Excited levels of a Cornell potential with a Gaussian contact term for bottom–charm mesons, bounded by tangent power laws

In the continuum in three dimensions, H = −0.4∇² + V(r), in GeV and GeV⁻¹, for a reduced mass of 1.25, with V(r) = −0.5/r + 0.18r + 0.2e^(−r²). A level (n,ℓ) has n radial nodes and angular momentum ℓ. Bound (0,5), (1,4), (2,3), (4,0), (1,5), (3,4), (6,0), (2,8) and (0,12), with errors relative to each level's kinetic energy.

Bounds are rounded outwards (lower ones down, upper ones up). Errors and gaps come from the printed numbers.

Here V′ = 0.5/r² + 0.18 − 0.4r e^(−r²) is positive, and V″ = 0.4(2r² − 1)e^(−r²) − 1/r³. If V is a convex function of h(r), each tangent c + a h lies below V and bounds every level from below, by min–max. Concavity gives upper bounds. Any contact radius t is valid. The tables round the best t, and give the tangent's a and c, the level in the potential a h, and the bound that results. Errors are measured from the middle of the node count's intervals, in the last table.

For h = r², rV″ − V′ = −1.5/r² − 0.18 + 0.8r³e^(−r²) is negative, so V is concave in h. Then a = 0.25/t³ + 0.09/t − 0.2e^(−t²) and c = 0.03(3t² − 25)/t + 0.2(1 + t²)e^(−t²). The oscillator gives E ≤ c + M√(0.4a), with M = 4n + 2ℓ + 3. This is best where t³V′ = 0.5t + 0.18t³ − 0.4t⁴e^(−t²) equals 0.2M².
level | M | t | a | c | level of a h | upper | error
(0,5) | 13 | 5.6 | 0.017495 | 0.3701 | 1.0875 | 1.458 | 5.0%
(1,4) | 15 | 6.2 | 0.015565 | 0.4370 | 1.1836 | 1.621 | 13%
(2,3) | 17 | 6.7 | 0.014264 | 0.4911 | 1.2841 | 1.776 | 18%
(4,0) | 19 | 7.2 | 0.013170 | 0.5438 | 1.3790 | 1.923 | 29%
(1,5) | 17 | 6.7 | 0.014264 | 0.4911 | 1.2841 | 1.776 | 11%
(3,4) | 23 | 8.3 | 0.011281 | 0.6566 | 1.5450 | 2.202 | 17%
(6,0) | 27 | 9.2 | 0.010104 | 0.7465 | 1.7165 | 2.463 | 26%
(2,8) | 27 | 9.2 | 0.010104 | 0.7465 | 1.7165 | 2.463 | 11%
(0,12) | 27 | 9.2 | 0.010104 | 0.7465 | 1.7165 | 2.463 | 2.1%

For h = −1/r^(3/2), rV″ + 5V′/2 = 0.25/r² + 0.45 + (0.8r³ − 1.4r)e^(−r²) is positive, so V is convex in h. Then a = √t (25 + 9t² − 20t³e^(−t²))/75 and c = (9t² − 5)/(30t) − (4t² − 3)e^(−t²)/15. By scaling, E ≥ c + 0.4ε(2.5a)⁴, where ε is a node-count bound for −∇² − 1/r^(3/2).
level | ε | t | a | c | level of a h | lower | error
(0,5) | −0.0000026274 | 5.2 | 8.1594 | 1.5279 | −0.1820 | 1.345 | 16%
(1,4) | −0.0000036803 | 5 | 7.454 | 1.4667 | −0.1775 | 1.289 | 45%
(2,3) | −0.0000054596 | 4.7 | 6.469 | 1.3745 | −0.1494 | 1.225 | 71%
(4,0) | −0.00008987 | 3.3 | 2.979 | 0.9394 | −0.1106 | 0.828 | 135%
(1,5) | −0.0000013525 | 5.6 | 9.694 | 1.6502 | −0.1866 | 1.463 | 39%
(3,4) | −0.0000010267 | 5.8 | 10.5247 | 1.7113 | −0.1968 | 1.514 | 75%
(6,0) | −0.00001383 | 4.2 | 5.021 | 1.220 | −0.137 | 1.08 | 141%
(2,8) | −0.000000092377 | 7.6 | 20.027 | 2.2581 | −0.2322 | 2.025 | 42%
(0,12) | −0.000000023398 | 8.9 | 29.351 | 2.65127 | −0.27133 | 2.379 | 7.7%

For h = r, V″ = 0.4(2r² − 1)e^(−r²) − 1/r³ is negative, so V is concave in h. Then a = 0.5/t² + 0.18 − 0.4t e^(−t²) and c = 0.2(1 + 2t²)e^(−t²) − 1/t. By scaling, E ≤ c + 0.4ε(2.5a)^(2/3), where ε is a node-count bound for −∇² + r.
level | ε | t | a | c | level of a h | upper | error
(0,5) | 6.4931 | 5.5 | 0.196529 | −0.18182 | 1.61717 | 1.4354 | 0.84%
(1,4) | 6.9993 | 5.9 | 0.19436 | −0.1695 | 1.7304 | 1.561 | 2.3%
(2,3) | 7.5047 | 6.4 | 0.19221 | −0.1562 | 1.8416 | 1.686 | 3.5%
(4,0) | 7.9442 | 6.8 | 0.19081 | −0.1471 | 1.9400 | 1.793 | 9.2%
(1,5) | 7.637 | 6.5 | 0.191834 | −0.1538 | 1.8717 | 1.718 | 1.7%
(3,4) | 9.1684 | 7.9 | 0.18801 | −0.1266 | 2.2170 | 2.091 | 2.6%
(6,0) | 10.041 | 8.6 | 0.18676 | −0.1163 | 2.4172 | 2.301 | 6.6%
(2,8) | 10.383 | 8.9 | 0.186312 | −0.11236 | 2.49557 | 2.3833 | 0.98%
(0,12) | 10.645 | 9.2 | 0.1859074 | −0.10870 | 2.55484 | 2.4462 | 0.16%

A validated node count gives the true levels. They are shown with the gap between the best bounds above, the uncertified kinetic energy and mean radius, and the local power 1 + rV″/V′ there:
level | E between | envelope gap | ⟨T⟩ | ⟨r⟩ | power
(0,5) | 1.43084 and 1.43085 | 17% | 0.541 | 5.48 | 0.83
(1,4) | 1.5477 and 1.5478 | 47% | 0.581 | 5.91 | 0.85
(2,3) | 1.6640 and 1.6641 | 74% | 0.621 | 6.35 | 0.87
(4,0) | 1.7317 and 1.7318 | 144% | 0.669 | 6.67 | 0.88
(1,5) | 1.7076 and 1.7077 | 41% | 0.627 | 6.49 | 0.88
(3,4) | 2.0718 and 2.0719 | 77% | 0.745 | 7.83 | 0.91
(6,0) | 2.2461 and 2.2462 | 148% | 0.825 | 8.53 | 0.93
(2,8) | 2.37514 and 2.37515 | 43% | 0.834 | 8.92 | 0.93
(0,12) | 2.44479 and 2.44480 | 7.9% | 0.852 | 9.16 | 0.94

Of the eight steps between these levels in order of energy, the envelopes prove none. Concavity in r² itself (Baumgartner–Grosse–Martin) puts (2,3) below (1,5), in fact by 0.044.